# A lower bound that keeps the on-site repulsion, by freezing one spin at a time: one C–H σ bond and one C–N σ bond of diaziridine

Diaziridine (CH₄N₂, SMILES C1NN1, with its heavy atoms numbered from the left). Bond lengths in Å: C–N3 1.43; C–H5 1.08. We keep 4 electrons in 4 atom-centred combinations of RHF/def2-SVP orbitals, and freeze the other 20. They are 1 = sp(C→N3), 2 = sp(N3→C), 3 = sp(C→H5), 4 = s(H5). Only the Coulomb integrals (pp|qq) and the larger exchange integrals (pq|pq) are kept, and the mean field of the others is included in h.

H = Σ h_pq E_pq + ½ Σ (pq|rs) (E_pq E_rs − δ_qr E_ps), where E_pq = a†_p↑ a_q↑ + a†_p↓ a_q↓. It is defined by these rounded integrals, in units of 10 millihartree, with h_pq = h_qp and (pq|rs) = (qp|rs) = (rs|pq). Any others are zero.
h11 = −192, h22 = −179, h33 = −197, h44 = −150, h12 = −42, h13 = −4, h14 = −3, h23 = −4, h24 = −5, h34 = −41
(11|11) = 76, (11|22) = 50, (11|33) = 64, (11|44) = 38, (22|22) = 90, (22|33) = 37, (22|44) = 26, (33|33) = 83, (33|44) = 51, (44|44) = 80
(13|13) = 6

Proved bounds are rounded outwards, gaps and percentages come from the printed bounds, and a number after “at most” is rounded up. Means, estimates and other approximate numbers below are rounded one at a time, so a list of them can miss its exact total in the last digit, and one that shows as zero may just be small.

The aim is to bound the lowest energy E of 4 electrons from below, by an argument whose matrices have only one row for each orbital. Write n1 = E_11, T12 = E_12 + E_21 and so on, and |A|² = A†A.

## A trial state

For an upper bound use a Gutzwiller state ψ. Start from the determinant with these molecular orbitals, given as unnormalized combinations of orbitals 1 to 4:
two electrons in each of (1, 1, 0, 0) and (0, 0, 4, 3)
Expand it in occupations of the original orbitals, and multiply each term by g_p for every doubly occupied p, with g = (0.7, 1, 0.7, 1).
Summing exactly over its 16 determinants gives, for the occupations and the main hops,
⟨n1⟩ ≈ 0.85, ⟨n2⟩ ≈ 1.15, ⟨n3⟩ ≈ 1.09, ⟨n4⟩ ≈ 0.91, ⟨T12⟩ ≈ 1.95, ⟨T13⟩ ≈ 0.00, ⟨T24⟩ ≈ 0.00, ⟨T34⟩ ≈ 1.96
The one-electron part of H has the mean −882.559 and the repulsion 288.619, both rounded up, so E ≤ −593.94.

## Dropping the fluctuations

Measure the charges from round values near their means, δn = n − (0.9, 1.1, 1.1, 0.9), and let W = ½ Σ (pp|qq) δn_p δn_q, summed over all p and q. Each exchange integral contributes ½ (pq|pq)(T_pq² − n_p − n_q) to H. Centre its square in the same way, and let
X = 3 T13²
Then
H − W − X = −432.485 − 5 n1 − 15.9 n2 − 6 n3 + 0.9 n4 − 42 T12 − 4 T13 − 3 T14 − 4 T23 − 5 T24 − 41 T34
Call the matrix of this one-electron operator F. Its eigenvalues, rounded down and checked exactly, are −57.49, −39.02, 31.75 and 38.74. The Coulomb matrix (pp|qq) is positive definite, so dropping W and X and filling the lowest levels gives Onsager's bound, E ≥ −432.485 − 2·57.49 − 2·39.02 = −625.505.

That is about 31.57 below the upper bound, and ⟨W⟩ in ψ accounts for 25.95 of it, because hopping keeps the charges fluctuating:
⟨δn1²⟩ ≈ 0.41, ⟨δn2²⟩ ≈ 0.41, ⟨δn3²⟩ ≈ 0.41, ⟨δn4²⟩ ≈ 0.41

## How much on-site repulsion can be kept

The next argument can handle on-site terms ½ u_p δn_p², so take as much of them out of W as leaves the rest a sum of squares. Then Σ u_p c_p² can't exceed Σ (pp|qq) c_p c_q for any charges c that add up to zero. The tightest limits from moving one charge between two orbitals, along with the tightest for each orbital, are
u1 + u2 ≤ 66, u1 + u3 ≤ 31, u3 + u4 ≤ 61
W is smallest on a pattern of charges near c = (3, −1, −3, 1), which gives the limit 9 u1 + u2 + 9 u3 + u4 ≤ 241.
Each unit of u_p gains about ½ ⟨δn_p²⟩, and the estimates here use unrounded values. Equal values can go up to about 11.9, for an estimated gain of 9.7. By this estimate, it is better to spend where the fluctuation is largest for its coefficient in these limits. Within the limits from every possible c, we maximize a weighted sum of the √(u_p + ū), where ū is the limit for equal values. We try weighting by the fluctuations, and then by how fast each u_p raises the next argument's bound, and keep the u with the higher bound. Tuning numerically gives
u = (5, 42, 5, 40), with an estimated gain of 18.8.
With these values, the rest of W is smallest on a pattern of charges near c = (−3, 2, 3, −2), which gives the limit 9 u1 + 4 u2 + 9 u3 + 4 u4 ≤ 439.
The δn add up to zero, so eliminate δn4 from W′ = W − ½ Σ u_p δn_p² and complete the square in each of the others in turn. The weights are about 18, 8.3 and 1.1, all positive, so W′ ≥ 0, and dropping it leaves a Hubbard model.

## Freezing one spin at a time

Let z_p = n_p − 1 and s_pσ = 2 a†_pσ a_pσ − 1, which is ±1. Then ½ u_p z_p² = Δ_p (1 + s_p↑ s_p↓), with Δ = u/4. Following Langer and Mattis, give half of this interaction to each spin. The up electrons then move in a potential ±Δ_p that the down electrons set:
K↑ = Σ M_pq (a†_p↑ a_q↑ − ½ δ_pq), with M_pq = f_pq + δ_pq Δ_p s_p↓,
and likewise for K↓. Off the diagonal, f = F. On it, f_pp = F_pp − u_p z̄_p − μ − v_p, where z̄ = z − δn is roughly the mean of z, and μ is a chemical potential, which is tuned, and usually puts zero between the filled and empty eigenvalues of f, or near a half-filled one. The terms v_p z_p are held back to cancel ones that the squares will produce, so v is adjusted to match those, both before and after the squares are rounded. Take
Δ = (1.25, 10.5, 1.25, 10)
z̄ = (−0.1, 0.1, 0.1, −0.1)
μ = −5
v = (0.2, −1.3, −0.1, 1.3)
Then f has the diagonal (0.3, −13.8, −1.4, 8.6). The constant gains tr F + Σ Δ + ½ Σ u z̄² + μ Σ z, and becomes −432.485 − 26 + 23 + 0.46 = −435.025. So
H ≥ K↑ + K↓ − 435.025 + 0.2 z1 − 1.3 z2 − 0.1 z3 + 1.3 z4

For two vectors χ and φ, let C = Σ χ_p a_p↑ and B = Σ (Mφ)_p a_p↑. The s_p↓ commute with every a_q↑, so B†B + BB† is just |Mφ|², and the terms with six fermion operators cancel between these two squares:
|wC + B|² + |wC† − B†|² = w² |χ|² + |Mφ|² + w ([C†, B] + [B†, C])
If the χ and φ run over dual bases, the commutators add up to 4K↑. Since s² = 1, |Mφ|² = φ·Qφ + 2 Σ Δ_p φ_p (fφ)_p s_p↓, where Q = f² + Δ². So, dividing by 4w and adding the two spins,
K↑ + K↓ ≥ −Σ (w |χ|² + φ·Qφ/w)/2 − Σ r_p z_p, with r_p = Δ_p Σ φ_p (fφ)_p/w,
where the unlabelled sums run over the basis, and each member has its own w > 0. Call the first sum the cost. The lower triangle of Q, rounded, is
1: 1791
2: 598, 2106
3: 295, 434, 1717
4: 347, 316, −263, 1889

## Choosing the basis

The simplest choice makes χ = φ each orbital in turn, with w = √Q_pp. The cost is then about 42.3 + 45.9 + 41.4 + 43.5 = 173.1, which would give about −608.1 if the terms in z still cancelled. That wastes the off-diagonal part of Q. Replacing the basis vector φ⁽ᵏ⁾ by φ⁽ᵏ⁾ − x φ⁽ʲ⁾, and χ⁽ʲ⁾ by χ⁽ʲ⁾ + x χ⁽ᵏ⁾, keeps the bases dual. To second order it is best at x = Q_jk/(w_j (w_j + w_k)), where it gains Q_jk²/(2 w_j w_k (w_j + w_k)). These are the pairs with a Q_jk that is not rounded to zero, or the twelve largest if there are more, worked out from the unrounded Q.

| j, k | x | estimated gain |
| --- | --- | --- |
| 1, 2 | 0.16 | 1.04 |
| 1, 3 | 0.08 | 0.30 |
| 1, 4 | 0.10 | 0.38 |
| 2, 3 | 0.11 | 0.57 |
| 2, 4 | 0.08 | 0.28 |
| 3, 4 | −0.07 | 0.23 |

No basis can bring the cost below the trace of √Q, which is about 170.3. That is reached when Σ w χχᵀ = √Q, so take the χ from completing squares in √Q, which to first order gives the x above. We choose the basis before the last adjustment of v, and so with a Q slightly different from the one shown. The dual vectors φ form a triangular matrix. Round it to one decimal, move entries below its diagonal by 0.1 where that lowers the cost, and drop those that gain almost nothing. The χ are then the exact duals of the φ, and are shown rounded. Each w is near √(φ·Qφ/|χ|²), and each cost (w |χ|² + φ·Qφ/w)/2 is rounded up.

| φ | χ | φ·Qφ | w | cost |
| --- | --- | --- | --- | --- |
| (1, 0, 0, 0) | (1, 0.2, 0.12, 0.108) | 1791 | 41 | 43.7 |
| (−0.2, 1, 0, 0) | (0, 1, 0.1, 0.09) | 1938 | 44 | 44.43 |
| (−0.1, −0.1, 1, 0) | (0, 0, 1, −0.1) | 1622 | 40 | 40.48 |
| (−0.1, −0.1, 0.1, 1) | (0, 0, 0, 1) | 1757 | 42 | 41.92 |

They give r ≈ (0.25, −1.33, −0.14, 1.26). Since |z_p| ≤ 1, what is left of Σ (v_p − r_p) z_p is at least −0.16. Hence
E ≥ −435.025 − 43.7 − 44.43 − 40.48 − 41.92 − 0.16 = −605.715
which closes 63% of the gap between Onsager's bound and the upper bound.

## Where the slack is

The lower bound is at most 11.78 below the upper bound. Evaluating each nonnegative part in ψ shows where that slack lies.

| part | slack |
| --- | --- |
| W′, the repulsion that was dropped | 7.16 |
| X, the exchange squares | 3.04 |
| the squares of the first row | 0.54 |
| the squares of the second row | 0.24 |
| the squares of the third row | 0.47 |
| the squares of the fourth row | 0.13 |
| rounding, and the leftover terms in z | 0.20 |

## Result

So, rounding outwards, −605.72 ≤ E ≤ −593.94 is proved for this Hamiltonian. The window is 11.78 wide (about 118 millihartree). Diagonalizing in floating point gives E ≈ −594.19, which isn't part of the proof.

# The same method for one C–H σ bond and one C–N σ bond of diaziridine with its C–H5 bond stretched to 1.25 Å

Diaziridine (CH₄N₂, SMILES C1NN1, with its heavy atoms numbered from the left), with its C–H5 bond stretched from 1.09 to 1.25 Å. Bond lengths in Å: C–N3 1.43. We keep 4 electrons in 4 atom-centred combinations of RHF/def2-SVP orbitals, and freeze the other 20. They are 1 = sp(C→N3), 2 = sp(N3→C), 3 = sp(C→H5), 4 = s(H5). Only the Coulomb integrals (pp|qq) and the larger exchange integrals (pq|pq) are kept, and the mean field of the others is included in h.

H = Σ h_pq E_pq + ½ Σ (pq|rs) (E_pq E_rs − δ_qr E_ps), where E_pq = a†_p↑ a_q↑ + a†_p↓ a_q↓. It is defined by these rounded integrals, in units of 10 millihartree, with h_pq = h_qp and (pq|rs) = (qp|rs) = (rs|pq). Any others are zero.
h11 = −188, h22 = −177, h33 = −191, h44 = −147, h12 = −42, h13 = −5, h14 = −3, h23 = −4, h24 = −4, h34 = −32
(11|11) = 77, (11|22) = 50, (11|33) = 63, (11|44) = 35, (22|22) = 90, (22|33) = 37, (22|44) = 25, (33|33) = 79, (33|44) = 46, (44|44) = 76
(13|13) = 6

The aim is to bound the lowest energy E of 4 electrons from below, by an argument whose matrices have only one row for each orbital.

## A trial state

For an upper bound use a Gutzwiller state ψ. Start from the determinant with these molecular orbitals, given as unnormalized combinations of orbitals 1 to 4:
two electrons in each of (7, 10, 0, 0) and (0, 0, 17, 20)
Expand it in occupations of the original orbitals, and multiply each term by g_p for every doubly occupied p, with g = (1, 0.7, 1, 0.6).
Summing exactly over its 16 determinants gives, for the occupations and the main hops,
⟨n1⟩ ≈ 0.85, ⟨n2⟩ ≈ 1.15, ⟨n3⟩ ≈ 1.07, ⟨n4⟩ ≈ 0.93, ⟨T12⟩ ≈ 1.95, ⟨T13⟩ ≈ 0.00, ⟨T34⟩ ≈ 1.93
The one-electron part of H has the mean −848.12 and the repulsion 277.92, both rounded up, so E ≤ −570.20.

## Dropping the fluctuations

Measure the charges from round values near their means, δn = n − (0.9, 1.1, 1.1, 0.9), and let W = ½ Σ (pp|qq) δn_p δn_q, summed over all p and q. Each exchange integral contributes ½ (pq|pq)(T_pq² − n_p − n_q) to H. Centre its square in the same way, and let
X = 3 T13²
Then
H − W − X = −419.49 − 4.4 n1 − 14.8 n2 − 7.8 n3 − 7 n4 − 42 T12 − 5 T13 − 3 T14 − 4 T23 − 4 T24 − 32 T34
Its eigenvalues, rounded down and checked exactly, are −55.83, −35.52, 24.47 and 32.85. The Coulomb matrix (pp|qq) is positive definite, so dropping W and X and filling the lowest levels gives Onsager's bound, E ≥ −419.49 − 2·55.83 − 2·35.52 = −602.19.

That is about 31.99 below the upper bound, and ⟨W⟩ in ψ accounts for 25.50 of it, because hopping keeps the charges fluctuating:
⟨δn1²⟩ ≈ 0.41, ⟨δn2²⟩ ≈ 0.41, ⟨δn3²⟩ ≈ 0.38, ⟨δn4²⟩ ≈ 0.38

## How much on-site repulsion can be kept

The next argument can handle on-site terms ½ u_p δn_p², so take as much of them out of W as leaves the rest a sum of squares. Then Σ u_p c_p² can't exceed Σ (pp|qq) c_p c_q for any charges c that add up to zero. The tightest limits from moving one charge between two orbitals, along with the tightest for each orbital, are
u1 + u2 ≤ 67, u1 + u3 ≤ 30, u3 + u4 ≤ 63
W is smallest on a pattern of charges near c = (4, −1, −4, 1), which gives the limit 16 u1 + u2 + 16 u3 + u4 ≤ 404.
Equal values can go up to about 11.9, for an estimated gain of 9.3. Tuning numerically gives
u = (6, 43, 5, 41), with an estimated gain of 18.6.
With these values, the rest of W is smallest on a pattern of charges near c = (1, −1, −1, 1), which gives the limit u1 + u2 + u3 + u4 ≤ 98.
The δn add up to zero, so eliminate δn4 from W′ = W − ½ Σ u_p δn_p² and complete the square in each of the others in turn. The weights are about 18, 7.3 and 0.50, all positive, so W′ ≥ 0, and dropping it leaves a Hubbard model.

## Freezing one spin at a time

Take
Δ = (1.5, 10.75, 1.25, 10.25)
z̄ = (−0.1, 0.1, 0.1, −0.1)
μ = −6
v = (0.2, −1.8, −0.1, 0.9)
Then f has the diagonal (2, −11.3, −2.2, 2.2). The constant gains tr F + Σ Δ + ½ Σ u z̄² + μ Σ z, and becomes −419.49 − 34 + 23.75 + 0.475 = −429.265. So
H ≥ K↑ + K↓ − 429.265 + 0.2 z1 − 1.8 z2 − 0.1 z3 + 0.9 z4

The lower triangle of Q, rounded, is
1: 1804
2: 423, 2039
3: 265, 392, 1071
4: 315, 290, 31, 1159

## Choosing the basis

The simplest choice makes χ = φ each orbital in turn, with w = √Q_pp. The cost is then about 42.5 + 45.2 + 32.7 + 34.0 = 154.4, which would give about −583.7 if the terms in z still cancelled. That wastes the off-diagonal part of Q. These are the pairs with a Q_jk that is not rounded to zero, or the twelve largest if there are more, worked out from the unrounded Q.

| j, k | x | estimated gain |
| --- | --- | --- |
| 1, 2 | 0.11 | 0.53 |
| 1, 3 | 0.08 | 0.34 |
| 1, 4 | 0.10 | 0.45 |
| 2, 3 | 0.11 | 0.67 |
| 2, 4 | 0.08 | 0.35 |
| 3, 4 | 0.01 | 0.01 |

No basis can bring the cost below the trace of √Q, which is about 152.3. That is reached when Σ w χχᵀ = √Q, so take the χ from completing squares in √Q, which to first order gives the x above.

| φ | χ | φ·Qφ | w | cost |
| --- | --- | --- | --- | --- |
| (1, 0, 0, 0) | (1, 0.1, 0.11, 0.11) | 1804 | 42 | 43.2 |
| (−0.1, 1, 0, 0) | (0, 1, 0.1, 0.1) | 1972.8 | 44 | 44.86 |
| (−0.1, −0.1, 1, 0) | (0, 0, 1, 0) | 987 | 31 | 31.42 |
| (−0.1, −0.1, 0, 1) | (0, 0, 0, 1) | 1085 | 33 | 32.94 |

They give r ≈ (0.22, −1.82, −0.05, 0.90). Since |z_p| ≤ 1, what is left of Σ (v_p − r_p) z_p is at least −0.09. Hence
E ≥ −429.265 − 43.2 − 44.86 − 31.42 − 32.94 − 0.09 = −581.775
which closes 64% of the gap between Onsager's bound and the upper bound.

## Where the slack is

The lower bound is at most 11.58 below the upper bound.

| part | slack |
| --- | --- |
| W′, the repulsion that was dropped | 6.88 |
| X, the exchange squares | 3.03 |
| the squares of the first row | 0.45 |
| the squares of the second row | 0.19 |
| the squares of the third row | 0.77 |
| the squares of the fourth row | 0.14 |
| rounding, and the leftover terms in z | 0.11 |
| rounding of the total and of the rows above | 0.01 |

## Result

So, rounding outwards, −581.78 ≤ E ≤ −570.20 is proved for this Hamiltonian. The window is 11.58 wide (about 116 millihartree). Diagonalizing in floating point gives E ≈ −570.51, which isn't part of the proof.

# The same method for one C–H σ bond and one C–N σ bond of diaziridine with its C–H5 bond stretched to 1.70 Å

Diaziridine (CH₄N₂, SMILES C1NN1, with its heavy atoms numbered from the left), with its C–H5 bond stretched from 1.09 to 1.70 Å. Bond lengths in Å: C–N3 1.43. We keep 4 electrons in 4 atom-centred combinations of RHF/def2-SVP orbitals, and freeze the other 20. They are 1 = sp(C→N3), 2 = sp(N3→C), 3 = sp(C→H5), 4 = s(H5). Only the Coulomb integrals (pp|qq) and the larger exchange integrals (pq|pq) are kept, and the mean field of the others is included in h.

H = Σ h_pq E_pq + ½ Σ (pq|rs) (E_pq E_rs − δ_qr E_ps), where E_pq = a†_p↑ a_q↑ + a†_p↓ a_q↓. It is defined by these rounded integrals, in units of 10 millihartree, with h_pq = h_qp and (pq|rs) = (qp|rs) = (rs|pq). Any others are zero.
h11 = −179, h22 = −174, h33 = −175, h44 = −133, h12 = −42, h13 = −5, h14 = −1, h23 = −2, h24 = −2, h34 = −17
(11|11) = 77, (11|22) = 50, (11|33) = 59, (11|44) = 29, (22|22) = 90, (22|33) = 36, (22|44) = 22, (33|33) = 70, (33|44) = 36, (44|44) = 67
(13|13) = 5

The aim is to bound the lowest energy E of 4 electrons from below, by an argument whose matrices have only one row for each orbital.

## A trial state

For an upper bound use a Gutzwiller state ψ. Start from the determinant with these molecular orbitals, given as unnormalized combinations of orbitals 1 to 4:
two electrons in each of (35, 50, 1, −1) and (1, 0, 32, 50)
Expand it in occupations of the original orbitals, and multiply each term by g_p for every doubly occupied p, with g = (1, 0.7, 1, 0.4).
Summing exactly over its 36 determinants gives, for the occupations and the main hops,
⟨n1⟩ ≈ 0.85, ⟨n2⟩ ≈ 1.15, ⟨n3⟩ ≈ 1.01, ⟨n4⟩ ≈ 0.99, ⟨T12⟩ ≈ 1.95, ⟨T13⟩ ≈ 0.08, ⟨T34⟩ ≈ 1.81
The one-electron part of H has the mean −773.266 and the repulsion 250.302, both rounded up, so E ≤ −522.96.

## Dropping the fluctuations

Measure the charges from round values near their means, δn = n − (0.9, 1.1, 1, 1), and let W = ½ Σ (pp|qq) δn_p δn_q, summed over all p and q. Each exchange integral contributes ½ (pq|pq)(T_pq² − n_p − n_q) to H. Centre its square in the same way, and let
X = 2.5(T13 − 0.1)²
Then
H − W − X = −382.66 − 7.7 n1 − 17 n2 − 13.8 n3 − 13.2 n4 − 42 T12 − 4.5 T13 − T14 − 2 T23 − 2 T24 − 17 T34
Its eigenvalues, rounded down and checked exactly, are −55.54, −29.64, 3.42 and 30.05. The Coulomb matrix (pp|qq) is positive definite, so dropping W and X and filling the lowest levels gives Onsager's bound, E ≥ −382.66 − 2·55.54 − 2·29.64 = −553.02.

That is about 30.06 below the upper bound, and ⟨W⟩ in ψ accounts for 22.95 of it, because hopping keeps the charges fluctuating:
⟨δn1²⟩ ≈ 0.41, ⟨δn2²⟩ ≈ 0.41, ⟨δn3²⟩ ≈ 0.29, ⟨δn4²⟩ ≈ 0.29

## How much on-site repulsion can be kept

The next argument can handle on-site terms ½ u_p δn_p², so take as much of them out of W as leaves the rest a sum of squares. Then Σ u_p c_p² can't exceed Σ (pp|qq) c_p c_q for any charges c that add up to zero. The tightest limits from moving one charge between two orbitals, along with the tightest for each orbital, are
u1 + u2 ≤ 67, u1 + u3 ≤ 29, u3 + u4 ≤ 65
W is smallest on a pattern of charges near c = (−4, 1, 4, −1), which gives the limit 16 u1 + u2 + 16 u3 + u4 ≤ 409.
Equal values can go up to about 12.0, for an estimated gain of 8.3. Tuning numerically gives
u = (8, 43, 4, 41), with an estimated gain of 16.8.
With these values, the rest of W is smallest on a pattern of charges near c = (1, −1, −1, 1), which gives the limit u1 + u2 + u3 + u4 ≤ 100.
The δn add up to zero, so eliminate δn4 from W′ = W − ½ Σ u_p δn_p² and complete the square in each of the others in turn. The weights are about 19, 6.1 and 0.86, all positive, so W′ ≥ 0, and dropping it leaves a Hubbard model.

## Freezing one spin at a time

Take
Δ = (2, 10.75, 1, 10.25)
z̄ = (−0.1, 0.1, 0, 0)
μ = −13
v = (0.3, −1.6, 0, 0)
Then f has the diagonal (5.8, −6.7, −0.8, −0.2). The constant gains tr F + Σ Δ + ½ Σ u z̄² + μ Σ z, and becomes −382.66 − 51.7 + 24 + 0.255 = −410.105. So
H ≥ K↑ + K↓ − 410.105 + 0.3 z1 − 1.6 z2

The lower triangle of Q, rounded, is
1: 1823
2: 49, 1932
3: 79, 238, 315
4: 155, 90, 26, 399

## Choosing the basis

The simplest choice makes χ = φ each orbital in turn, with w = √Q_pp. The cost is then about 42.7 + 44.0 + 17.7 + 20.0 = 124.4, which would give about −534.5 if the terms in z still cancelled. That wastes the off-diagonal part of Q. These are the pairs with a Q_jk that is not rounded to zero, or the twelve largest if there are more, worked out from the unrounded Q.

| j, k | x | estimated gain |
| --- | --- | --- |
| 1, 2 | 0.01 | 0.01 |
| 1, 3 | 0.03 | 0.07 |
| 1, 4 | 0.06 | 0.22 |
| 2, 3 | 0.09 | 0.59 |
| 2, 4 | 0.03 | 0.07 |
| 3, 4 | 0.04 | 0.02 |

No basis can bring the cost below the trace of √Q, which is about 123.4. That is reached when Σ w χχᵀ = √Q, so take the χ from completing squares in √Q, which to first order gives the x above.

| φ | χ | φ·Qφ | w | cost |
| --- | --- | --- | --- | --- |
| (1, 0, 0, 0) | (1, 0, 0, 0.1) | 1823 | 42 | 42.92 |
| (0, 1, 0, 0) | (0, 1, 0.1, 0) | 1932 | 44 | 44.18 |
| (0, −0.1, 1, 0) | (0, 0, 1, 0) | 286.6 | 17 | 16.93 |
| (−0.1, 0, 0, 1) | (0, 0, 0, 1) | 386.4 | 20 | 19.66 |

They give r ≈ (0.29, −1.55, −0.04, −0.05). Since |z_p| ≤ 1, what is left of Σ (v_p − r_p) z_p is at least −0.15. Hence
E ≥ −410.105 − 42.92 − 44.18 − 16.93 − 19.66 − 0.15 = −533.945
which closes 63% of the gap between Onsager's bound and the upper bound.

## Where the slack is

The lower bound is at most 10.99 below the upper bound.

| part | slack |
| --- | --- |
| W′, the repulsion that was dropped | 6.12 |
| X, the exchange squares | 2.50 |
| the squares of the first row | 0.42 |
| the squares of the second row | 0.22 |
| the squares of the third row | 1.32 |
| the squares of the fourth row | 0.25 |
| rounding, and the leftover terms in z | 0.15 |
| rounding of the total and of the rows above | 0.01 |

## Result

So, rounding outwards, −533.95 ≤ E ≤ −522.96 is proved for this Hamiltonian. The window is 10.99 wide (about 110 millihartree). Diagonalizing in floating point gives E ≈ −523.23, which isn't part of the proof.

# The same method for one C–N σ bond and one N–H σ bond of the guanidinium ion with its N1–C–N4–H9 dihedral at 80°

The guanidinium ion (CH₆N₃⁺, SMILES NC(N)=[NH2+], with its heavy atoms numbered from the left), turned about its C–N4 bond so that the dihedral N1–C–N4–H9 is 80° (from 0°). Bond lengths in Å: C–N4 1.33; N4–H10 1.01. We keep 4 electrons in 4 atom-centred combinations of RHF/6-31G orbitals, and freeze the other 28. They are 1 = sp(C→N4), 2 = sp(N4→C), 3 = sp(N4→H10), 4 = s(H10). Only the Coulomb integrals (pp|qq) and the larger exchange integrals (pq|pq) are kept, and the mean field of the others is included in h.

H = Σ h_pq E_pq + ½ Σ (pq|rs) (E_pq E_rs − δ_qr E_ps), where E_pq = a†_p↑ a_q↑ + a†_p↓ a_q↓. It is defined by these rounded integrals, in units of 10 millihartree, with h_pq = h_qp and (pq|rs) = (qp|rs) = (rs|pq). Any others are zero.
h11 = −202, h22 = −265, h33 = −266, h44 = −175, h12 = −60, h13 = −6, h14 = −11, h23 = −13, h24 = −3, h34 = −44
(11|11) = 84, (11|22) = 57, (11|33) = 42, (11|44) = 28, (22|22) = 97, (22|33) = 75, (22|44) = 40, (33|33) = 93, (33|44) = 52, (44|44) = 80
(23|23) = 7

The aim is to bound the lowest energy E of 4 electrons from below, by an argument whose matrices have only one row for each orbital.

## A trial state

For an upper bound use a Gutzwiller state ψ. Start from the determinant with these molecular orbitals, given as unnormalized combinations of orbitals 1 to 4:
two electrons in each of (20, 19, 0, 0) and (0, 0, 20, 17)
Expand it in occupations of the original orbitals, and multiply each term by g_p for every doubly occupied p, with g = (0.75, 1, 1, 0.7).
Summing exactly over its 16 determinants gives, for the occupations and the main hops,
⟨n1⟩ ≈ 0.92, ⟨n2⟩ ≈ 1.08, ⟨n3⟩ ≈ 1.28, ⟨n4⟩ ≈ 0.72, ⟨T12⟩ ≈ 1.97, ⟨T13⟩ ≈ 0.00, ⟨T14⟩ ≈ 0.00, ⟨T23⟩ ≈ 0.00, ⟨T34⟩ ≈ 1.90
The one-electron part of H has the mean −1139.876 and the repulsion 339.551, both rounded up, so E ≤ −800.32.

## Dropping the fluctuations

Measure the charges from round values near their means, δn = n − (0.9, 1.1, 1.3, 0.7), and let W = ½ Σ (pp|qq) δn_p δn_q, summed over all p and q. Each exchange integral contributes ½ (pq|pq)(T_pq² − n_p − n_q) to H. Centre its square in the same way, and let
X = 3.5 T23²
Then
H − W − X = −499.47 − 31.5 n1 − 33.5 n2 − 38.4 n3 − 22.2 n4 − 60 T12 − 6 T13 − 11 T14 − 13 T23 − 3 T24 − 44 T34
Its eigenvalues, rounded down and checked exactly, are −102.6, −64.97, 11.03 and 30.92. The Coulomb matrix (pp|qq) is positive definite, so dropping W and X and filling the lowest levels gives Onsager's bound, E ≥ −499.47 − 2·102.6 − 2·64.97 = −834.61.

That is about 34.29 below the upper bound, and ⟨W⟩ in ψ accounts for 27.75 of it, because hopping keeps the charges fluctuating:
⟨δn1²⟩ ≈ 0.43, ⟨δn2²⟩ ≈ 0.43, ⟨δn3²⟩ ≈ 0.39, ⟨δn4²⟩ ≈ 0.39

## How much on-site repulsion can be kept

The next argument can handle on-site terms ½ u_p δn_p², so take as much of them out of W as leaves the rest a sum of squares. Then Σ u_p c_p² can't exceed Σ (pp|qq) c_p c_q for any charges c that add up to zero. The tightest limits from moving one charge between two orbitals, along with the tightest for each orbital, are
u1 + u2 ≤ 67, u2 + u3 ≤ 40, u3 + u4 ≤ 69
W is smallest on a pattern of charges near c = (−1, 3, −3, 1), which gives the limit u1 + 9 u2 + 9 u3 + u4 ≤ 306.
Equal values can go up to about 15.3, for an estimated gain of 12.5. Tuning numerically gives
u = (37, 9, 10, 35), with an estimated gain of 18.6.
With these values, the rest of W is smallest on a pattern of charges near c = (−2, 3, −3, 2), which gives the limit 4 u1 + 9 u2 + 9 u3 + 4 u4 ≤ 468.
The δn add up to zero, so eliminate δn4 from W′ = W − ½ Σ u_p δn_p² and complete the square in each of the others in turn. The weights are about 18, 10 and 0.37, all positive, so W′ ≥ 0, and dropping it leaves a Hubbard model.

## Freezing one spin at a time

Take
Δ = (9.25, 2.25, 2.5, 8.75)
z̄ = (−0.1, 0.1, 0.3, −0.3)
μ = −30
v = (0.3, −0.2, −0.7, 2.5)
Then f has the diagonal (1.9, −4.2, −10.7, 15.8). The constant gains tr F + Σ Δ + ½ Σ u z̄² + μ Σ z, and becomes −499.47 − 125.6 + 22.75 + 2.255 = −600.065. So
H ≥ K↑ + K↓ − 600.065 + 0.3 z1 − 0.2 z2 − 0.7 z3 + 2.5 z4

The lower triangle of Q, rounded, is
1: 3846
2: 249, 3801
3: 1317, 686, 2262
4: 249, 1197, −119, 2392

## Choosing the basis

The simplest choice makes χ = φ each orbital in turn, with w = √Q_pp. The cost is then about 62.0 + 61.6 + 47.6 + 48.9 = 220.1, which would give about −820.2 if the terms in z still cancelled. That wastes the off-diagonal part of Q. These are the pairs with a Q_jk that is not rounded to zero, or the twelve largest if there are more, worked out from the unrounded Q.

| j, k | x | estimated gain |
| --- | --- | --- |
| 1, 2 | 0.03 | 0.07 |
| 1, 3 | 0.19 | 2.68 |
| 1, 4 | 0.04 | 0.09 |
| 2, 3 | 0.10 | 0.73 |
| 2, 4 | 0.18 | 2.15 |
| 3, 4 | −0.03 | 0.03 |

No basis can bring the cost below the trace of √Q, which is about 213.8. That is reached when Σ w χχᵀ = √Q, so take the χ from completing squares in √Q, which to first order gives the x above.

| φ | χ | φ·Qφ | w | cost |
| --- | --- | --- | --- | --- |
| (1, 0, 0, 0) | (1, 0, 0.2, 0.08) | 3846.2 | 61 | 63.45 |
| (0, 1, 0, 0) | (0, 1, 0.1, 0.19) | 3801 | 60 | 63.06 |
| (−0.2, −0.1, 1, 0) | (0, 0, 1, −0.1) | 1800 | 42 | 42.64 |
| (−0.1, −0.2, 0.1, 1) | (0, 0, 0, 1) | 2009 | 45 | 44.83 |

They give r ≈ (0.30, −0.18, −0.72, 2.55). Since |z_p| ≤ 1, what is left of Σ (v_p − r_p) z_p is at least −0.09. Hence
E ≥ −600.065 − 63.45 − 63.06 − 42.64 − 44.83 − 0.09 = −814.135
which closes 60% of the gap between Onsager's bound and the upper bound.

## Where the slack is

The lower bound is at most 13.82 below the upper bound.

| part | slack |
| --- | --- |
| W′, the repulsion that was dropped | 9.17 |
| X, the exchange squares | 3.42 |
| the squares of the first row | 0.19 |
| the squares of the second row | 0.38 |
| the squares of the third row | 0.29 |
| the squares of the fourth row | 0.22 |
| rounding, and the leftover terms in z | 0.13 |
| rounding of the total and of the rows above | 0.02 |

## Result

So, rounding outwards, −814.14 ≤ E ≤ −800.32 is proved for this Hamiltonian. The window is 13.82 wide (about 138 millihartree). Diagonalizing in floating point gives E ≈ −800.66, which isn't part of the proof.